Bose–Hubbard model on the four-dimensional hypercubic lattice at filling 1

Each site of the infinite four-dimensional hypercubic lattice holds any number of bosons, n = b†b. A site has 8 neighbours.
H = −Σ_⟨ij⟩ K_ij + Σ u_i, with K_ij = b_i†b_j + h.c. and u = 5n(n − 1).
Bound e, the lowest energy per site at mean density ⟨n⟩ = 1.

Bounds and percentage ranges are rounded outwards (lower ends down, upper ends up). Gaps and other percentages come from the printed numbers.

Anderson's bound writes H as a sum of overlapping cluster Hamiltonians h, each at least its lowest level. Single bonds need no chemical potential here. Each h conserves N = Σ n, so small N can be diagonalized (levels at or near the minimum are rounded down, to certified floors). For the tail of large N, h is bounded by a sum of one-site floors, since ±K_ij ≤ n_i + n_j.
A bond has h = −K₁₂ + (1/8)(u₁ + u₂). On |1, 1⟩, |2, 0⟩ (symmetrized) it is [0, −2; −2, 5/4]. For N = 0…4 the lowest levels are 0, −1, −1.4704, −1.339, −0.606. For whole n the floor is 0.625n² − 1.625n ≥ n − 2.75 on each end, so h ≥ N − 5.5, which is at least −0.5 from N = 5 on. So e ≥ 4 × (−1.4704) ≥ −5.882.

For the star of bonds around a site, let h be 0.55u + 0.09n at the centre, plus the mean of 0.45u + 0.84n − 4K over its 8 neighbours. For N = 0…12 the lowest levels are 0, −1.317, −2.049, −2.592, −3.012, −3.332, −3.566, −3.721, −3.798, −3.7997, −3.726, −3.577, −3.354, and none is below −3.058 from there to N = 19. For whole n the floor is 2.75n² − 6.66n ≥ 0.7n − 4.61 on the centre and 0.28125n² − 0.67625n ≥ 0.7n − 1.6275 on each of 8 tips, so h ≥ 0.7N − 17.63, which is at least −3.63 from N = 20 on. The stars add up to H with u replaced by u + 0.93n, so e ≥ −0.93 − 3.7997 ≥ −4.730.

Trial states bound e from above. The best Gutzwiller product of one-site states that was found has probabilities P(0), P(1), … ≈ 0.245, 0.535, 0.197, 0.022, 0.001, <0.001, … with |⟨b⟩| = 0.95. From its unrounded amplitudes, on-site energy 2.6965 and hopping −7.1471 give e ≤ −4.450. Products of clusters of 2 sites, holding 1/8 of the bonds, give −4.457. Those of 4 sites, holding 1/4 of the bonds, give −4.465.

In the table, a cluster's bonds first have equal weights within a class, each with its share of its ends. Then each u, n and bond gets its own weight. The chemical potential is optimized for every entry. Sectors up to the listed N are certified one by one, on symmetric states, which hold the lowest level by Perron–Frobenius. Gaps from the reweighted bounds to −4.465 are relative to T = 7.15, the size of the hopping energy in the cluster product.
clusters | sites | N ≤ | states in the largest sector | e ≥ (equal) | e ≥ (reweighted) | gap | seconds
bonds | 2 | 24 | 13 | −5.882 | −5.882 | 20% | 0.06
4-rings | 4 | 10 | 47 | −5.148 | −5.148 | 9.6% | 0.04
stars | 9 | 22 | 3262 | −4.735 | −4.730 | 3.7% | 1

Once averaged over the lattice's symmetries, a state has the same ⟨n⟩, ⟨u⟩ and ⟨K⟩ throughout each class, and reweighting exploits that. The optimum of the equally weighted stars has these uncertified averages:
part | averages | its best share of the class's u or K
α: 1 site of degree 8 | ⟨n⟩ = 1.00, ⟨u⟩ = 2.61 | 0.55
β: 8 sites of degree 1 | ⟨n⟩ = 1.00, ⟨u⟩ = 2.42 | 0.45
8 bonds α–β | ⟨K⟩ = 1.81 | 1.00
After reweighting, ⟨u⟩ = 2.52 on sites and ⟨K⟩ = 1.81 on bonds. Leaving the weights of n or of u unoptimized gives −4.731 or −4.735. With all weights free, also making equivalent sites agree on every P(n) up to n = 4 adds nothing visible. At the reweighted optimum (−4.730) the 9-site cluster has N = 9, and P(n) ≈ 0.232, 0.554, 0.195, 0.018, 0.001, <0.001, … on a site of degree 8, against 0.243, 0.537, 0.197, 0.022, 0.001, <0.001, … in the cluster product. Thus −4.730 ≤ e ≤ −4.465, and the Gutzwiller bound is too high by 0.20% to 4.0% of T.

With the hopping scaled by s, using reweighted stars:
s | e ≥ | Gutzwiller e ≤ | its largest |⟨b⟩|
1/4 | −0.209 | −0.033 | 0.47
1/2 | −1.342 | −1.127 | 0.85
3/4 | −2.960 | −2.709 | 0.92
5/4 | −6.571 | −6.268 | 0.96
3/2 | −8.454 | −8.131 | 0.97
2 | −12.289 | −11.936 | 0.98
As e is concave in s, the true hopping energy at s = 1 is at least (−12.289 + 4.465)/1 = −7.824 and at most (−4.465 + 1.342)/0.5 = −6.246.